A ladder of bounds on the lowest ¹Σg⁺, ³Σu⁺ and ¹Σu⁺ levels of N₂¹²⁺ at R = 0.3 bohr

Two electrons move in the continuum around fixed nuclei: N(1) and N(2) are a distance R apart, where R = 0.3. In atomic units Ĥ = h₁ + h₂ + 1/r₁₂, with h = −∇²/2 − 7/r_N(1) − 7/r_N(2). Energies omit the nuclear repulsion, 49/0.3 ≈ 163.333. The point group is D∞h, of whose rotations about the z axis only multiples of 45° are used to sort the states. In each of the sectors ¹Σg⁺ (totally symmetric), ³Σu⁺ (transforming like z) and ¹Σu⁺, the levels are E₀ ≤ E₁ ≤ …, with each multiplet counted once. Enclose E₀.

Bounds are rounded outwards (lower ones and ρ down, upper ones up). Percentage gaps come from the printed numbers.

The simplest bound unites the centres. With the hydrogen-like g_A = −∇²/2 − 14/r_A, h = (1/2)g_N(1) + (1/2)g_N(2), so dropping the repulsion and filling each g's shells gives at least −196 for singlets (1s²) and −122.5 for triplets (1s 2s). The states of h below −8 are counted by the eigenvalues above 1 of its Birman–Schwinger kernel. Expanding that in 1300 Sturmians, with a bound on the rest, shows that eigenvalue number 15 is at most 0.92, so there are only 14: 4×σg + 2×σu + 2×πu + πg + δg. Gaussian orbitals |i⟩ approximate those, and σu + πg + 2×σg + πu more, marked °, allow for correlation. Bounds on their residuals prove h ≥ Σ eᵢ|i⟩⟨i| − 8(1 − P), where P projects on all 21. These are the main ones used below, with their radius about the centre of charge and their e:

orbital | √⟨r²⟩ | e
1σg | 0.227 | −52.840
1σu | 0.314 | −33.026
2σg | 0.647 | −17.442
2σu | 0.84 | −12.533
3σg | 0.74 | −11.634
3σu° | 0.54 | −2.722

¹Σg⁺ has 6·7/2 (σg⊗σg) + 3·4/2 (σu⊗σu) + 3·4/2 (πu⊗πu) + 2·3/2 (πg⊗πg) + 1·2/2 (δg⊗δg) = 37 configurations. ³Σu⁺ has 6·3 (σg⊗σu) + 3·2 (πu⊗πg) = 24 configurations. ¹Σu⁺ has 6·3 (σg⊗σu) + 3·2 (πu⊗πg) = 24 configurations. Without repulsion a configuration has its bare energy, the sum of its e. A state with an electron outside P is only known to lie above −52.840 − 8 = −60.840, a ceiling on every bound from these orbitals. Bazley's projection restores part of the repulsion: by Cauchy–Schwarz, 1/r₁₂ is at least the operator that is (Q r₁₂ Q)⁻¹ on a set Q of configurations and 0 elsewhere, so that replacement lowers every level.

Alone in Q, a configuration is lifted by 1/⟨r₁₂⟩, which is less than its true ⟨1/r₁₂⟩, while the others stay at their bare energies. The lowest few are:

sector | configuration | bare | ⟨r₁₂⟩ | bare + 1/⟨r₁₂⟩ | ⟨1/r₁₂⟩
¹Σg⁺ | (1σg)² | −52.840 − 52.840 = −105.680 | 0.2913 | −102.25 | 4.52
¹Σg⁺ | 1σg 2σg | −52.840 − 17.442 = −70.282 | 0.6327 | −68.70 | 2.16
¹Σg⁺ | (1σu)² | −33.026 − 33.026 = −66.052 | 0.3972 | −63.53 | 3.58
¹Σg⁺ | 1σg 3σg | −52.840 − 11.634 = −64.474 | 0.7123 | −63.07 | 1.78
³Σu⁺ | 1σg 1σu | −52.840 − 33.026 = −85.866 | 0.4190 | −83.48 | 2.75
³Σu⁺ | 1σg 2σu | −52.840 − 12.533 = −65.373 | 0.8181 | −64.15 | 1.47
³Σu⁺ | 1σg 3σu° | −52.840 − 2.722 = −55.562 | 0.4841 | −53.50 | 2.97
³Σu⁺ | 1σu 2σg | −33.026 − 17.442 = −50.468 | 0.6855 | −49.01 | 1.78
¹Σu⁺ | 1σg 1σu | −52.840 − 33.026 = −85.866 | 0.2836 | −82.34 | 4.84
¹Σu⁺ | 1σg 2σu | −52.840 − 12.533 = −65.373 | 0.8139 | −64.14 | 1.68
¹Σu⁺ | 1σg 3σu° | −52.840 − 2.722 = −55.562 | 0.4734 | −53.45 | 4.01
¹Σu⁺ | 1σu 2σg | −33.026 − 17.442 = −50.468 | 0.6503 | −48.93 | 1.98

With Q made of all configurations of the lowest orbitals (8.9 s in all), each sector's first two levels are bounded as follows:

orbitals | size of Q in ¹Σg⁺ | E₀ ≥ | E₁ ≥ | size of Q in ³Σu⁺ | E₀ ≥ | E₁ ≥ | size of Q in ¹Σu⁺ | E₀ ≥ | E₁ ≥
1 | 1 | −102.247 | −70.282 | 0 | −85.866 | −65.373 | 0 | −85.866 | −65.373
2 | 2 | −102.115 | −70.282 | 1 | −83.480 | −65.373 | 1 | −82.340 | −65.373
4 | 3 | −102.086 | −70.282 | 1 | −83.480 | −65.373 | 1 | −82.340 | −65.373
5 | 5 | −102.000 | −68.625 | 2 | −83.438 | −65.373 | 2 | −82.334 | −65.373
7 | 10 | −101.979 | −68.606 | 6 | −83.399 | −64.119 | 6 | −82.197 | −64.068
14 | 18 | −101.946 | −68.535 | 10 | −83.386 | −64.113 | 10 | −82.186 | −64.063
17 | 23 | −101.882 | −68.512 | 16 | −83.317 | −63.987 | 16 | −81.845 | −63.869
21 | 37 | −101.586 | −68.293 | 24 | −83.198 | −63.976 | 24 | −81.619 | −63.840

For a normalized ψ of K symmetrized correlated Gaussians, λ = ⟨Ĥ⟩ is an upper bound and r = (Ĥ − λ)ψ is the residual. If λ < ρ ≤ E₁, then (Ĥ − E₀)(Ĥ − ρ) ≥ 0, which gives Temple's E₀ ≥ λ − ‖r‖²/(ρ − λ). Even with half its kinetic energy, h is certified to stay above −78. So with T the electrons' kinetic energy and any s > 0, Ĥ + c ≥ (T + s)/2 for c = 156 + s/2. Dividing the product by Ĥ + c discounts the residual's short wavelengths, and gives the weighted bound E₀ ≥ λ − μ(ρ + c)/(ρ − λ) for a certified μ ≥ 2⟨r|(T + s)⁻¹|r⟩. Both norms are rounded up far enough to cover the rounding of λ.

¹Σg⁺ has ρ = −68.3, s = 50 and c = 181:

K | λ | ‖r‖² | μ | Temple's bound | weighted bound | seconds
2 | −100.079 | 1430 | 2.26 | −145.1 | −108.094 | 0.08
4 | −100.963 | 990 | 0.692 | −131.3 | −103.351 | 0.2
8 | −101.215 | 400 | 0.120 | −113.4 | −101.626 | 0.4
16 | −101.2567 | 273 | 0.0247 | −109.55 | −101.3412 | 0.8
32 | −101.26566 | 88.3 | 0.00171 | −103.95 | −101.27151 | 1.9
64 | −101.266271 | 32.4 | 9.99×10⁻⁵ | −102.250 | −101.266613 | 5.0
128 | −101.2663038 | 15.8 | 9.01×10⁻⁶ | −101.746 | −101.2663347 | 15

In the last row ρ − λ = 32.9663038, so the weighted bound subtracts 9.01×10⁻⁶·112.7/32.9663038 ≤ 0.0000309.

³Σu⁺ has ρ = −63.98, s = 50 and c = 181:

K | λ | ‖r‖² | μ | Temple's bound | weighted bound | seconds
2 | −81.595 | 1640 | 2.82 | −174.7 | −100.329 | 0.07
4 | −82.643 | 1100 | 0.969 | −141.6 | −88.719 | 0.2
8 | −83.055 | 592 | 0.179 | −114.1 | −84.154 | 0.4
16 | −83.126 | 256 | 0.0264 | −96.5 | −83.288 | 0.8
32 | −83.1376 | 105 | 0.00214 | −88.62 | −83.1507 | 1.9
64 | −83.138437 | 33.0 | 0.000124 | −84.87 | −83.139195 | 5.1
128 | −83.1384784 | 16.4 | 1.54×10⁻⁵ | −83.995 | −83.1385725 | 15

In the last row ρ − λ = 19.1584784, so the weighted bound subtracts 1.54×10⁻⁵·117.02/19.1584784 ≤ 0.0000941.

¹Σu⁺ has ρ = −63.84, s = 50 and c = 181:

K | λ | ‖r‖² | μ | Temple's bound | weighted bound | seconds
2 | −79.543 | 1560 | 2.88 | −178.9 | −101.031 | 0.08
4 | −80.671 | 1050 | 0.979 | −143.1 | −87.486 | 0.2
8 | −81.081 | 579 | 0.203 | −114.7 | −82.461 | 0.4
16 | −81.162 | 307 | 0.0358 | −98.9 | −81.405 | 0.8
32 | −81.1766 | 124 | 0.00352 | −88.33 | −81.2004 | 2.0
64 | −81.17798 | 33.6 | 0.000190 | −83.12 | −81.17927 | 5.2
128 | −81.178053 | 16.4 | 1.85×10⁻⁵ | −82.124 | −81.178179 | 13

In the last row ρ − λ = 17.338053, so the weighted bound subtracts 1.85×10⁻⁵·117.16/17.338053 ≤ 0.000126.

Here are the lower bounds together. In brackets is each one's gap to the best upper bound, relative to the ionization energy (the ion's ground energy, from a separate trial function, less this level's upper bound: −52.838 + 101.266 = 48.428 for ¹Σg⁺, −52.838 + 83.138 = 30.300 for ³Σu⁺, −52.838 + 81.178 = 28.340 for ¹Σu⁺).

method | ¹Σg⁺ | ³Σu⁺ | ¹Σu⁺
united centres | −196 (196%) | −122.5 (130%) | −196 (405%)
bare | −105.680 (9.1%) | −85.866 (9.0%) | −85.866 (17%)
Bazley, one configuration | −102.247 (2.0%) | −83.480 (1.1%) | −82.340 (4.1%)
Bazley, 21 orbitals | −101.586 (0.66%) | −83.198 (0.20%) | −81.619 (1.6%)
Temple | −101.746 (0.99%) | −83.995 (2.8%) | −82.124 (3.3%)
weighted | −101.2663347 (0.000064%) | −83.1385725 (0.00031%) | −81.178179 (0.00044%)
E₀ ∈ | [−101.2663347, −101.2663038] | [−83.1385725, −83.1384784] | [−81.178179, −81.178053]

³Σu⁺ − ¹Σg⁺ is in [18.1277313, 18.1278563], and the first row whose bound on ³Σu⁺ proves that order is "bare". ¹Σu⁺ − ¹Σg⁺ is in [20.0881248, 20.0882817], and the first row whose bound on ¹Σu⁺ proves that order is "bare". Adding at least 163.333 for the centres puts ¹Σg⁺ above 62.066, at least 111.066 above separated ground-state N⁶⁺ + N⁶⁺ (−49/2 − 49/2 = −49). Adding at least 163.333 for the centres puts ³Σu⁺ above 80.194, at least 129.194 above separated ground-state N⁶⁺ + N⁶⁺. The lowest triplet is ³Σu⁺, as the same methods give ³Πu ≥ −71.390, ³Σg⁺ ≥ −68.536, ³Πg ≥ −62.513 and at least −61.999 in every other sector. The last trial functions have these means, which are not bounds (Σ runs over the electrons, and equivalent centres are averaged):

state | kinetic energy | r₁₂ | 1/r₁₂ | Σ1/r_N(1)
¹Σg⁺ | 55.005 | 0.303 | 4.304 | 11.470
³Σu⁺ | 66.148 | 0.427 | 2.697 | 10.856
¹Σu⁺ | 63.134 | 0.303 | 4.523 | 10.631